Two electrons in an elliptic quantum dot in a magnetic field

Two electrons in a trap with frequencies 1 and 2, and a magnetic field of cyclotron frequency 1.5, have the relative Hamiltonian H = p² + ¼[1.5625x² + 4.5625y²] − 0.75L + λ/r on ℝ², in oscillator units, with λ = 4 and L the angular momentum. E₁ ≤ E₂ ≤ … are its triplet levels that are odd under inversion.

Bounds, including ρ, are rounded outwards (lower ones down, upper ones up), and the starting bound on E₈ is lowered by a further 0.001. Gaps come from the printed numbers.

At λ = 0 the modes have frequencies ½[√(3² + 1.5²) ∓ √(1² + 1.5²)], so the levels 0.77566(i + ½) + 2.57844(j + ½), with i + j odd, begin with 2.4527 at (1, 0), 4.0040 at (3, 0), 4.2555 at (0, 1), 5.5554 at (5, 0), 5.8068 at (2, 1), 7.1067 at (7, 0), 7.3581 at (4, 1) and 7.6096 at (1, 2). The tangent 4/r ≥ 6/2.23 − 2r²/2.23³ takes 0.7214 off each squared trap frequency, leaving modes 0.4022 and 2.3760. So E₁ ≥ 4.481 from 2.6906 + 1.5 × 0.4022 + 0.5 × 2.3760 and E₂ ≥ 5.286 from 2.6906 + 3.5 × 0.4022 + 0.5 × 2.3760.

Trial functions are rᵏ exp(ilθ) exp(−0.4r²), with θ the angle from the x axis and |l| ≤ k ≤ D. H sends rᵏ to (l² − k²)rᵏ⁻² + λrᵏ⁻¹ + (1.6k + 1.6 − 0.75l)rᵏ + (0.500625 − 0.75 cos²θ)rᵏ⁺², and between l = −1, 1 and 3, cos²θ has diagonal 1/2, 1/2, 1/2 and couplings 1/4 and 1/4.

Levels rise with λ, and if Eₙ₊₁ ≥ ρ, a state with mean η < ρ and variance σ² proves Eₙ ≥ η − σ²/(ρ − η). So start from E₈ ≥ 7.608, and raise λ while the Ritz value of E₇ (D = 28) stays under that.
λ | Ritz values just below η | η − σ²/(ρ − η) | from here on
0.4 | 4.58, 5.72, 6.04, 7.25 | 7.5516 − (1.5×10⁻⁸)/(7.608 − 7.5516) | E₇ ≥ 7.551
1.1 | 4.57, 5.12, 6.01, 6.44 | 7.4929 − (2.3×10⁻⁶)/(7.551 − 7.4929) | E₆ ≥ 7.492
3 | 4.36, 5.52, 6.45, 6.80 | 7.4411 − (4.1×10⁻⁹)/(7.492 − 7.4411) | E₅ ≥ 7.441
4 | 4.88, 6.00, 7.05 | 7.2506 − (1.1×10⁻⁷)/(7.441 − 7.2506) | E₄ ≥ 7.25

At λ = 4, take ρ = 7.25. On the lowest three Ritz vectors, each negative eigenvalue μ of H − ρ against (H − ρ)² gives one of Lehmann's lower bounds ρ + 1/μ, from E₃ down. E₁'s gap is relative to its Coulomb shift 2.43.
D | functions | E₃ | E₂ | E₁ | σ² for E₁ | gap | time
4 | 12 | [5.95, 7.15] | [5.14, 6.75] | [3.72, 5.02] | 0.29 | 53% | 10 ms
6 | 24 | [6.85, 7.11] | [5.67, 6.25] | [4.830, 4.909] | 0.10 | 3.3% | 10 ms
8 | 40 | [6.88, 7.09] | [5.82, 6.07] | [4.868, 4.884] | 0.026 | 0.66% | 20 ms
12 | 84 | [6.87, 7.06] | [5.982, 6.002] | [4.87836, 4.87875] | 0.00082 | 0.016% | 40 ms
16 | 144 | [7.034, 7.050] | [5.99838, 5.99889] | [4.8786418, 4.8786477] | 1.4×10⁻⁵ | 0.00024% | 80 ms
24 | 312 | [7.0489337, 7.0489425] | [5.99882595, 5.99882609] | [4.878646517, 4.878646518] | 1.6×10⁻⁹ | 4.1×10⁻⁸% | 0.20 s
For E₁ alone, ρ = 5.286 would have served too. E₁'s trial state has weights 0.0021, 0.0725, 0.5843, 0.2737, 0.0576, 0.0086, 0.0011, 0.0001 in l = −3, −1, 1, 3, 5, 7, 9, 11, and under 0.0001 in each other l.